The anatomy of a DQG certificate for InH₄⁻, (8e, 8o)

The model geometry is Td, with these bond lengths in Å: each In–H 1.80. H is the Coulomb Hamiltonian of 8 electrons in the 8 natural orbitals of a ¹A₁ CASSCF/def2-SVP (core potential on In) solution, with 9 inner orbitals (4 a₁, 1 a₂, 2 b₁, 2 b₂) kept full. This finite model is defined by its integrals in double precision, and its lower bounds say nothing about the continuum.

Orbitals (C2v labels; main atomic weights):
1 (a₁): σ(In–H); In 5s 50%, H 1s 49%
2 (a₁): σ(In–H); H 1s 63%, In 5p 36%
3 (b₁): σ(In–H1, In–H2); H1/H2 1s 63%, In 5p 36%
4 (b₂): σ(In–H3, In–H4); H3/H4 1s 63%, In 5p 36%
5 (a₁): σ*(In–H); In 5s 48%, H 1s 48%
6 (a₁): σ*(In–H); In 5p 57%, H 1s 35%
7 (b₁): σ*(In–H1, In–H2); In 5p 57%, H1/H2 1s 35%
8 (b₂): σ*(In–H3, In–H4); In 5p 57%, H3/H4 1s 35%

The determinant Φ with occupations |22220000⟩ lies at −191.4938 hartree. E is H's lowest singlet eigenvalue, in millihartree (mEh) from there, and −E will be called the correlation energy. Which spin and symmetry blocks of the D, Q and G conditions carry the lower bound, and which squares hold its slack?

Energy bounds are rounded outwards (lower ones down, upper ones up). The gaps and percentages that follow come from the printed numbers, except the channels' shares in Φ and Ψ, which are rounded to add up to 100%.

⟨H⟩ is linear in the one- and two-electron density matrices (the moments), so its minimum under conditions that every state obeys is a lower bound, here certified in interval arithmetic. The minimizing moments are called the optimum. With annihilators a, occupations n = a†a and their total N, ⟨B†B⟩ ≥ 0 for any linear combination B of monomials aa (D), a†a† (Q) or a†a (G). For aaa (T1) or a†aa (T2), the three-electron terms cancel in ⟨B†B + BB†⟩ ≥ 0. T2′ is ⟨B†B + CC†⟩ ≥ 0, where C is of type a†aa and B adds single annihilators to it. The moments are spin-invariant, and obey the sum rules ⟨X(N − 8)⟩ = ⟨XS_z⟩ = 0 for X = 1 or a†a. So the 8 electrons form 10 singlet and 18 triplet pairs, as do the 8 holes. The singlet operators are P(p,q) = (a_p↑a_q↓ + a_q↑a_p↓)/√2, P(p,p) = a_p↑a_p↓ and C(p,q) = (a†_p↑a_q↑ + a†_p↓a_q↓)/√2, and the triplets are represented by R(p,q) = a_p↑a_q↑ and M(p,q) = a†_p↑a_q↓. Each condition thus splits into a singlet and a triplet channel, which are matrices with a row for each operator.

Full CI (492 ¹A₁ functions) gives a state Ψ with the leading weights |22220000⟩ 0.948, |21121010⟩ 0.0046, |21211001⟩ 0.0046, |22020020⟩ 0.0032, |22200002⟩ 0.0032, |21120110⟩ 0.0032 and occupations 1.984, 1.970, 1.970, 1.970, 0.040, 0.022, 0.022, 0.022. Ψ proves E ≤ −59.3620 and is numerically exact, so a lower bound's gap to that is its own slack. DQG gives E ≥ −64.16 in 0.3 s, a gap of 4.798 mEh, or 8.1% of the correlation energy.

The multipliers found write H − L = Σ w B†B, with L the bound and w ≥ 0 in mEh, up to the sum rules and the spin average. So in Φ the squares add up to −L = 64.16 mEh. These are the largest, with the leading terms of each normalized B (all such details are uncertified).
block | terms of B that annihilate Φ | its other terms | w | ⟨B†B⟩ in Φ | product
G triplet A₁ | 0.65 M(1,5) − 0.43 M(2,6) − 0.43 M(3,7) + … | 0.07 M(6,2) + 0.07 M(7,3) + 0.07 M(8,4) − 0.05 M(5,1) | 522 | 0.019 | 9.92
D singlet A₁ | 0.50 P(5,5) + 0.47 P(6,6) + 0.47 P(7,7) + … | 0.07 P(1,1) + 0.07 P(2,2) + 0.07 P(3,3) + 0.07 P(4,4) | 302 | 0.019 | 5.74
G triplet A₁ | 0.55 M(2,5) + 0.43 M(3,7) − 0.43 M(4,8) + … | −0.07 M(5,2) − 0.04 M(7,3) + 0.04 M(8,4) + 0.04 M(6,1) | 546 | 0.010 | 5.46
G triplet B₁ | 0.55 M(3,5) + 0.43 M(2,7) + 0.43 M(3,6) + … | −0.07 M(5,3) − 0.04 M(6,3) − 0.04 M(7,2) + 0.04 M(7,1) | 546 | 0.010 | 5.46
That is 41% of the sum.

In Ψ they add up to the gap, and the bound would be exact if every B annihilated Ψ. These are the largest there.
block | terms of B that annihilate Φ | its other terms | w | ⟨B†B⟩ in Ψ | product
G triplet A₁ | 0.65 M(1,5) − 0.43 M(2,6) − 0.43 M(3,7) + … | 0.07 M(6,2) + 0.07 M(7,3) + 0.07 M(8,4) − 0.05 M(5,1) | 522 | 0.00072 | 0.376
D singlet A₁ | 0.50 P(5,5) + 0.47 P(6,6) + 0.47 P(7,7) + … | 0.07 P(1,1) + 0.07 P(2,2) + 0.07 P(3,3) + 0.07 P(4,4) | 302 | 0.0011 | 0.332
Q singlet A₁ | 0.58 P†(1,1) + 0.44 P†(2,2) + 0.44 P†(3,3) + … | 0.08 P†(5,5) + 0.07 P†(6,6) + 0.07 P†(7,7) + 0.07 P†(8,8) | 227 | 0.0012 | 0.272
G singlet A₁ | 0.46 C(5,6) − 0.41 C(1,2) + 0.27 C(6,5) + … | 0.32 C(3,3) − 0.32 C(4,4) + … | 458 | 0.00048 | 0.220
That is 25% of the sum.

Each channel's share of those two sums, over all its squares before rounding, and the bound without it:
channel | rows | in Φ | in Ψ | E ≥ without it | factor on the gap
D singlet | 36 | 23% | 20% | −66.01 | ×1.39
D triplet | 28 | < 1% | 10% | −64.39 | ×1.05
Q singlet | 36 | 19% | 17% | −66.38 | ×1.46
Q triplet | 28 | < 1% | < 1% | −64.16 | ×1.00
G singlet | 64 | 15% | 33% | −75.84 | ×3.43
G triplet | 64 | 43% | 20% | −70.86 | ×2.40

Without the G singlet, the optimum violates G, for example on orbitals 1 [σ(In–H)], 3 [σ(In–H1, In–H2)], 4 [σ(In–H3, In–H4)], 5 [σ*(In–H)], 7 [σ*(In–H1, In–H2)] and 8 [σ*(In–H3, In–H4)]. Take B₁ = a†₇↓a₃↓, B₂ = a†₄↑a₈↑ and B₃ = a†₁↑a₅↑.
rounded mean of | Ψ | optimum
B₁†B₁ = n₃↓(1−n₇↓) = n₃↓ − n₃↓n₇↓ | 0.980 | 0.980
B₂†B₂ = (1−n₄↑)n₈↑ = n₈↑ − n₄↑n₈↑ | 0.006 | 0.015
B₃†B₃ = (1−n₁↑)n₅↑ = n₅↑ − n₁↑n₅↑ | 0.003 | 0.007
B₁†B₂ = a†₃↓a₇↓a†₄↑a₈↑ = a†₃↓a†₄↑a₈↑a₇↓ | 0.001 | 0.102
B₁†B₃ = a†₃↓a₇↓a†₁↑a₅↑ = a†₁↑a†₃↓a₇↓a₅↑ | 0.028 | 0.078
B₂†B₃ = a†₈↑a₄↑a†₁↑a₅↑ = −a†₁↑a†₈↑a₅↑a₄↑ | −0.003 | −0.002
For B = B₁ − 4B₂ − 5B₃, the last column gives ⟨B†B⟩ = 0.980 + 16×0.015 + 25×0.007 − 8×0.102 − 10×0.078 − 40×0.002 = −0.281, against 0.743 in Ψ.

Without the G triplet, the optimum violates G, for example on orbitals 2 [σ(In–H)], 3 [σ(In–H1, In–H2)], 6 [σ*(In–H)] and 7 [σ*(In–H1, In–H2)]. Take B₁ = a†₇↑a₃↓, B₂ = a†₂↑a₆↓ and B₃ = a†₃↑a₇↓.
rounded mean of | Ψ | optimum
B₁†B₁ = n₃↓(1−n₇↑) = n₃↓ − n₃↓n₇↑ | 0.9805 | 0.9818
B₂†B₂ = (1−n₂↑)n₆↓ = n₆↓ − n₂↑n₆↓ | 0.0039 | 0.0115
B₃†B₃ = (1−n₃↑)n₇↓ = n₇↓ − n₃↑n₇↓ | 0.0067 | 0.0113
B₁†B₂ = a†₃↓a₇↑a†₂↑a₆↓ = a†₂↑a†₃↓a₇↑a₆↓ | 0.0311 | 0.0699
B₁†B₃ = a†₃↓a₇↑a†₃↑a₇↓ = −a†₃↑a†₃↓a₇↓a₇↑ | 0.0576 | 0.0961
B₂†B₃ = a†₆↓a₂↑a†₃↑a₇↓ = −a†₃↑a†₆↓a₇↓a₂↑ | 0.0038 | −0.0001
For B = B₁ − 4B₂ − 6B₃, the last column gives ⟨B†B⟩ = 0.9818 + 16×0.0115 + 36×0.0113 − 8×0.0699 − 12×0.0961 − 48×0.0001 = −0.1446, against 0.5265 in Ψ.

Without the D singlet, the optimum violates D, for example on orbitals 2 [σ(In–H)] and 5 [σ*(In–H)]. Take B₁ = a₂↓a₂↑ and B₂ = a₅↓a₅↑.
rounded mean of | Ψ | optimum
B₁†B₁ = n₂↑n₂↓ | 0.9749 | 0.9772
B₂†B₂ = n₅↑n₅↓ | 0.0080 | 0.0017
B₁†B₂ = a†₂↑a†₂↓a₅↓a₅↑ | −0.0471 | −0.0670
In the last column the cross term's size exceeds the Cauchy–Schwarz limit √(0.9772×0.0017) = 0.0408. For B = B₁ + 10B₂, ⟨B†B⟩ = 0.9772 + 100×0.0017 − 20×0.0670 = −0.1928, against 0.8329 in Ψ.

Without the D triplet, the optimum violates D, for example on orbitals 2 [σ(In–H)], 3 [σ(In–H1, In–H2)], 4 [σ(In–H3, In–H4)], 5 [σ*(In–H)], 7 [σ*(In–H1, In–H2)] and 8 [σ*(In–H3, In–H4)]. Take B₁ = a₅↑a₂↑, B₂ = a₈↑a₄↑ and B₃ = a₇↑a₃↑.
rounded mean of | Ψ | optimum
B₁†B₁ = n₂↑n₅↑ | 0.0142 | 0.0103
B₂†B₂ = n₄↑n₈↑ | 0.0047 | 0.0028
B₃†B₃ = n₃↑n₇↑ | 0.0047 | 0.0028
B₁†B₂ = a†₂↑a†₅↑a₈↑a₄↑ | 0.0041 | 0.0030
B₁†B₃ = a†₂↑a†₅↑a₇↑a₃↑ | −0.0041 | −0.0030
B₂†B₃ = a†₄↑a†₈↑a₇↑a₃↑ | 0.0000 | 0.0019
For B = B₁ − 2B₂ + 2B₃, the last column gives ⟨B†B⟩ = 0.0103 + 4×0.0028 + 4×0.0028 − 4×0.0030 − 4×0.0030 − 8×0.0019 = −0.0065, against 0.0190 in Ψ.

Dropping a single symmetry block of G gives these lower bounds, and factors on the gap.
symmetry | rows | singlet | triplet
A₁ | 24 | −71.30 (×2.49) | −70.61 (×2.34)
A₂ | 8 | −64.16 (×1.00) | −64.16 (×1.00)
B₁ | 16 | −66.70 (×1.53) | −65.18 (×1.21)
B₂ | 16 | −66.70 (×1.53) | −65.18 (×1.21)

Adding three-index channels to DQG, one at a time:
added | rows | E ≥ | gap closed | seconds
T1 doublet | 168 | −60.085 | 85% | 0.3
T1 quartet | 56 | −63.38 | 16% | 0.2
T2′ doublet | 520 | −59.3866 | 99.5% | 1.7
T2′ quartet | 224 | −60.355 | 79% | 0.4
all four | 968 | −59.3865 | 99.5% | 2.2